Three strictly correlated electrons in a row of two model atoms

On a continuous line, the density ρ is a sum of normalized peaks, with weights 1.75 for exp(−|x|) and 1.25 for exp(−1.5|x − 6|). Pairs at distance d repel with w = 1/(d + 1). V is the least mean repulsion of any plan, a joint distribution of the three positions with density ρ.

Bounds on the repulsion are rounded outwards (lower ones down, upper ones up), but the terms of a sum to the nearest. Gaps come from the printed numbers.

Let N(x) be the mean number to the left of x. For falling, convex w, Seidl's plan is optimal (Colombo, De Pascale and Di Marino): draw t uniformly from (0, 1), and put the electrons where N(x) = t, t + 1 and t + 2. It keeps the count in every interval as steady as whole numbers allow. Here the electrons' territories meet at x = 0.15 and 5.40.

To bound its energy, cut t into K equal slices. Since w is convex, a pair's mean repulsion in a slice is at least w at its mean distance (Jensen), and at most the chord of w there, drawn across all distances that the positions' ranges allow (w at the least, if they are unbounded). For K = 5, with the chords from unrounded positions:
t | ranges of the positions | mean positions | repulsion ≥ | ≤
0 to 0.2 | −∞ to −1.48, 0.15 to 0.46, 5.40 to 5.78 | −2.48, 0.30, 5.61 | 0.2646 + 0.1100 + 0.1585 ≥ 0.533 | 0.667
0.2 to 0.4 | −1.48 to −0.78, 0.46 to 0.92, 5.78 to 6.03 | −1.09, 0.67, 5.91 | 0.3623 + 0.1250 + 0.1603 ≥ 0.647 | 0.664
0.4 to 0.6 | −0.78 to −0.38, 0.92 to 1.76, 6.03 to 6.30 | −0.566, 1.278, 6.156 | 0.3516 + 0.1295 + 0.1701 ≥ 0.651 | 0.670
0.6 to 0.8 | −0.38 to −0.09, 1.76 to 4.44, 6.30 to 6.76 | −0.227, 2.934, 6.505 | 0.2403 + 0.1293 + 0.2188 ≥ 0.588 | 0.652
0.8 to 1 | −0.09 to 0.15, 4.44 to 5.40, 6.76 to ∞ | 0.03, 5.03, 7.43 | 0.1667 + 0.1190 + 0.2941 ≥ 0.579 | 0.724

Averaging over the slices, with the last upper bound standing for V in gap/V:
K | V ≥ | V ≤ | gap/V | time
1 | 0.567 | 2.161 | 263% | <0.01 s
2 | 0.583 | 0.954 | 61% | 0.01 s
5 | 0.5996 | 0.6754 | 12% | 0.01 s
20 | 0.6056 | 0.6141 | 1.4% | 0.06 s
100 | 0.60644 | 0.60730 | 0.14% | 0.2 s
500 | 0.606520 | 0.606626 | 0.017% | 1 s

The dual certificate is the Kantorovich potential u, whose slope at x is the leftward force from the other electrons when one is at x. With u(−∞) = 0, uncertified and from unrounded positions:
x | ρ | N(x) | the others | u′ | u
−4 | 0.016 | 0.016 | 0.2, 5.4 | 0.047 | 0.290
−3 | 0.044 | 0.044 | 0.2, 5.5 | 0.067 | 0.346
−2 | 0.12 | 0.118 | 0.3, 5.7 | 0.104 | 0.430
−1 | 0.32 | 0.322 | 0.7, 5.9 | 0.152 | 0.559
0 | 0.88 | 0.875 | 5.0, 7.1 | 0.043 | 0.677
1 | 0.32 | 1.428 | −0.7, 6.1 | −0.109 | 0.609
2 | 0.12 | 1.633 | −0.3, 6.4 | −0.056 | 0.525
3 | 0.054 | 1.713 | −0.2, 6.5 | −0.008 | 0.494
4 | 0.063 | 1.765 | −0.1, 6.7 | 0.037 | 0.509
5 | 0.22 | 1.884 | 0.0, 7.1 | 0.075 | 0.568
6 | 0.94 | 2.373 | −0.9, 0.8 | −0.043 | 0.568
7 | 0.21 | 2.860 | 0.0, 4.9 | −0.118 | 0.494
8 | 0.047 | 2.969 | 0.1, 5.3 | −0.086 | 0.389

Moving the peaks, with their shapes fixed (K = 200):
centres | V ≥ | V ≤
0, 3 | 0.84244 | 0.84285
0, 4.5 | 0.69436 | 0.69473
0, 9 | 0.51274 | 0.51308
0, 12 | 0.46424 | 0.46460